The Neumann gap of a polyomino of 18 squares

· A · · · ·
· B C D E ·
F G H I J ·
K L · M N O
P Q · R · ·

With ∂ψ/∂n = 0 on the boundary of these 18 unit squares, the continuum −∇² has λ₁ = 0. Bound λ₂. Does the Payne–Weinberger bound for convex regions survive?

Bounds are rounded outwards (lower ones down, upper ones up). Widths and ratios come from the printed bounds.

Let m be the mean of ψ on a square. Over adjacent pairs, Σ(m − m′)² ≤ ∫|∇ψ|², and the variance within the squares is at most ∫|∇ψ|²/π². Adding the variances between and within them gives 1/λ₂ ≤ 1/a + 1/π², where a is the gap of the squares' graph Laplacian.

Dropping BG, DI, EJ, KL, MN and PQ leaves a tree. Join every pair of squares by its path. By Cauchy–Schwarz, 18/a is at most the largest total length of the paths through one link.

link | smaller side | sizes | each side's summed distances to it | total length
GH | FGKLPQ | 6, 12 | 9, 26 | 6×12 + 12×9 + 6×26 = 336
HI | IJMNOR | 6, 12 | 9, 26 | 6×12 + 12×9 + 6×26 = 336
CH | ABCDE | 5, 13 | 6, 30 | 5×13 + 13×6 + 5×30 = 293
FG | FKP | 3, 15 | 3, 41 | 3×15 + 15×3 + 3×41 = 213
IJ | JNO | 3, 15 | 3, 41 | 3×15 + 15×3 + 3×41 = 213
FK | KP | 2, 16 | 1, 56 | 2×16 + 16×1 + 2×56 = 160
JN | NO | 2, 16 | 1, 56 | 2×16 + 16×1 + 2×56 = 160
BC | AB | 2, 16 | 1, 46 | 2×16 + 16×1 + 2×46 = 140
CD | DE | 2, 16 | 1, 46 | 2×16 + 16×1 + 2×46 = 140
GL | LQ | 2, 16 | 1, 44 | 2×16 + 16×1 + 2×44 = 136
IM | MR | 2, 16 | 1, 44 | 2×16 + 16×1 + 2×44 = 136
KP | P | 1, 17 | 0, 72 | 17 + 72 = 89
NO | O | 1, 17 | 0, 72 | 17 + 72 = 89
AB | A | 1, 17 | 0, 62 | 17 + 62 = 79
DE | E | 1, 17 | 0, 62 | 17 + 62 = 79
LQ | Q | 1, 17 | 0, 60 | 17 + 60 = 77
MR | R | 1, 17 | 0, 60 | 17 + 60 = 77

So a ≥ 3/56 and λ₂ ≥ 0.0532. The full Laplacian has the diagonal (1, 3, 3, 3, 2, 2, 4, 3, 4, 3, 3, 3, 3, 3, 1, 2, 2, 1). With 0.141 taken off it, the pivots are 0.859, 1.69, 2.27, 2.42, 1.45, 1.86, 2.54, 1.63, 2.27, 1.26, 2.10, 1.14, 1.83, 0.312, −2.34, 1.48, 0.889, 0.00095. Only O's is negative, so a > 0.141 and λ₂ ≥ 0.139. From above, try a bilinear ψ with these corner values:

  ·   5   5   ·   ·   ·   ·
  ·   5   4  −4 −10 −12   ·
 15  10   4  −4 −11 −13   ·
 17  15   9  −8 −14 −17 −19
 20  19  19 −16 −16 −18 −19
 21  21  21 −18 −18   ·   ·

Summed from A to R, ∫|∇ψ|² = (4 + 136 + 384 + 256 + 30 + 156 + 366 + 1020 + 328 + 112 + 88 + 384 + 240 + 52 + 16 + 16 + 24 + 24)/6 = 606, ∫ψ² = (814 + 1252 + 192 + 2020 + 4776 + 7386 + 3432 + 492 + 3244 + 6862 + 11386 + 8832 + 6672 + 9532 + 11998 + 14770 + 14412 + 10416)/36 = 9874/3 and ∫ψ = 5/4. Without its mean, ψ gives λ₂ ≤ 0.185. On triangles of diameter h, Crouzeix–Raviart elements with Liu's correction, and conforming linear ones, give these lower and upper bounds:

h | edges | lower | upper | width/upper | time
1 | 121 | 0.151 | 0.187 | 19% | 10 ms
1/2 | 458 | 0.161 | 0.175 | 8.0% | 20 ms
1/4 | 1780 | 0.1650 | 0.1706 | 3.3% | 40 ms
1/8 | 7016 | 0.1666 | 0.1689 | 1.4% | 0.3 s (also bounding λ₃ to λ₆)

The farthest corners are 5 apart across and 4 in height. For a convex region, Payne and Weinberger would give λ₂ ≥ π²/41 ≥ 0.2407. Here that is false: it is 1.43 times the upper bound 0.1689, and the bilinear trial state already refutes it.